Quantum free energy of scalar vibrations on the pyrochlore lattice at T = 1/2

The infinite pyrochlore lattice has sites A, B, C and D in each cell (r₁,r₂,r₃). The bonds are A–B, A–B(−1,0,0), A–C, A–C(0,−1,0), A–D, A–D(0,0,−1), B–C, B–C(1,−1,0), B–D, B–D(1,0,−1), C–D, C–D(0,1,−1) and their translates, where a bare letter means cell 0. Each site has one displacement u, with mass 2 on A and 1 on B, C, D. Bonds have energy ½κ(u − u′)², with κ = 1 on every bond. With ħ and Boltzmann's constant 1, bound W, the excess of the quantum over the classical free energy per mode.

Bounds are rounded outwards (lower ones down, upper ones up), and the gaps between them come from the printed numbers.

W is the mean of g = T ln(sinh y/y), y = √x, over the eigenvalues x = ω² of D, the matrix of force constants with each row divided by the mass of its site. As a sum of T ln(1 + x/ν²) over Matsubara frequencies ν, g(x) has derivatives of alternating sign. The absolute entries of D map the site weights (1, 2, 2, 2) to (9, 22, 22, 22), at most 11 times as much, so x ≤ 11.

Site A has six springs to mass 1, so Dᵢᵢ = 3 and (D²)ᵢᵢ = 3² + 6×1/2 = 12.
Each of the three sites B, C and D has two springs to mass 2 and four springs to mass 1, so Dᵢᵢ = 6 and (D²)ᵢᵢ = 6² + 2×1/2 + 4×1 = 41.

For k = 0, 1, …, the moments mₖ = ⟨xᵏ⟩ begin 1, 21/4, 135/4, 471/2, 3423/2, 101937/8, 771165/8, 5900307/8. The means of (11 − x)xᵏ begin 23/4, 24, 543/4, 879, 48675/8, 175071/4.

A Gauss, Radau or Lobatto rule replaces the spectrum by a few weighted nodes with the same moments up to order K, fixing none, one or both ends of x's range as nodes. The others are the roots of a polynomial that is orthogonal under the weight which vanishes at those ends. The rule integrates a Hermite interpolant of g, whose remainder has one sign, so rules with a node at 0 give lower bounds and the others upper bounds.
K = 1: Lobatto gives (23/44) g(0) + (21/44) g(11), so W ≥ 0.339.
   Gauss gives g(21/4), so W ≤ 0.380.
K = 2: Radau gives (11/60) g(0) + (49/60) g(45/7), so W ≥ 0.3698.
   Radau gives (529/628) g(96/23) + (99/628) g(11) ≈ 0.2605 + 0.1122, so W ≤ 0.3727.
K = 3: Lobatto gives 0.1370 g(0) + 0.794029 g(181/32) + (173/2508) g(11) ≈ 0 + 0.321632 + 0.049086, so W ≥ 0.37071.
   Gauss, from the roots of 33x² − 311x + 519, gives 0.39432 g(2.1672) + 0.60568 g(7.2571) ≈ 0.06668 + 0.30441, so W ≤ 0.37109.
K = 4: Radau, from the roots of 173x² − 1844x + 4094, gives 0.06149 g(0) + 0.412235 g(3.15264) + 0.526273 g(7.50632) ≈ 0 + 0.098769 + 0.272232, so W ≥ 0.371001.
   Radau, from the roots of 1091x² − 9580x + 14229, gives 0.343097 g(1.89366) + 0.6384193 g(6.887274) + 0.0184838 g(11) ≈ 0.0510851 + 0.3067952 + 0.0131532, so W ≤ 0.371034.
K = 5: Lobatto, from the roots of 9486x² − 94936x + 189557, gives 0.04758 g(0) + 0.375048 g(2.75517) + 0.569604 g(7.25284) + 0.0077665 g(11) ≈ 0 + 0.0793511 + 0.2861338 + 0.0055267, so W ≥ 0.371011.
   Gauss, from the roots of 106x³ − 1465x² + 5667x − 5271, gives 0.2260778 g(1.363046) + 0.347149 g(4.70675) + 0.42677348 g(7.7509556) ≈ 0.0246045 + 0.1195448 + 0.2268671, so W ≤ 0.371017.

Gaps are relative to the last row's midpoint, W ≈ 0.371.
K | W ≥ | W ≤ | gap/W
6 | 0.37101535 | 0.37101577 | 0.00011%
7 | 0.371015455 | 0.371015514 | 1.6×10⁻⁵%
These rules and 16 exact moments took 0.1 s. The Wigner–Kirkwood series begins 7/16 − 3/32 + 157/3780 − 163/7200 ≈ 0.3626. At K = 6, knowing only x ≤ 22 gives W ≤ 0.37101597, and having no ceiling W ≤ 0.37101636, which multiply the gap by 1.5 and 2.4.

The derivatives of √x and ln x alternate too, so the K = 7 rules put the zero-point energy per mode at 1.0987 ≤ ⟨ω⟩/2 ≤ 1.1020. For the classical free energy T⟨ln(ω/T)⟩ they give only the upper bound 0.7156, since the lower rule has a node at ω = 0.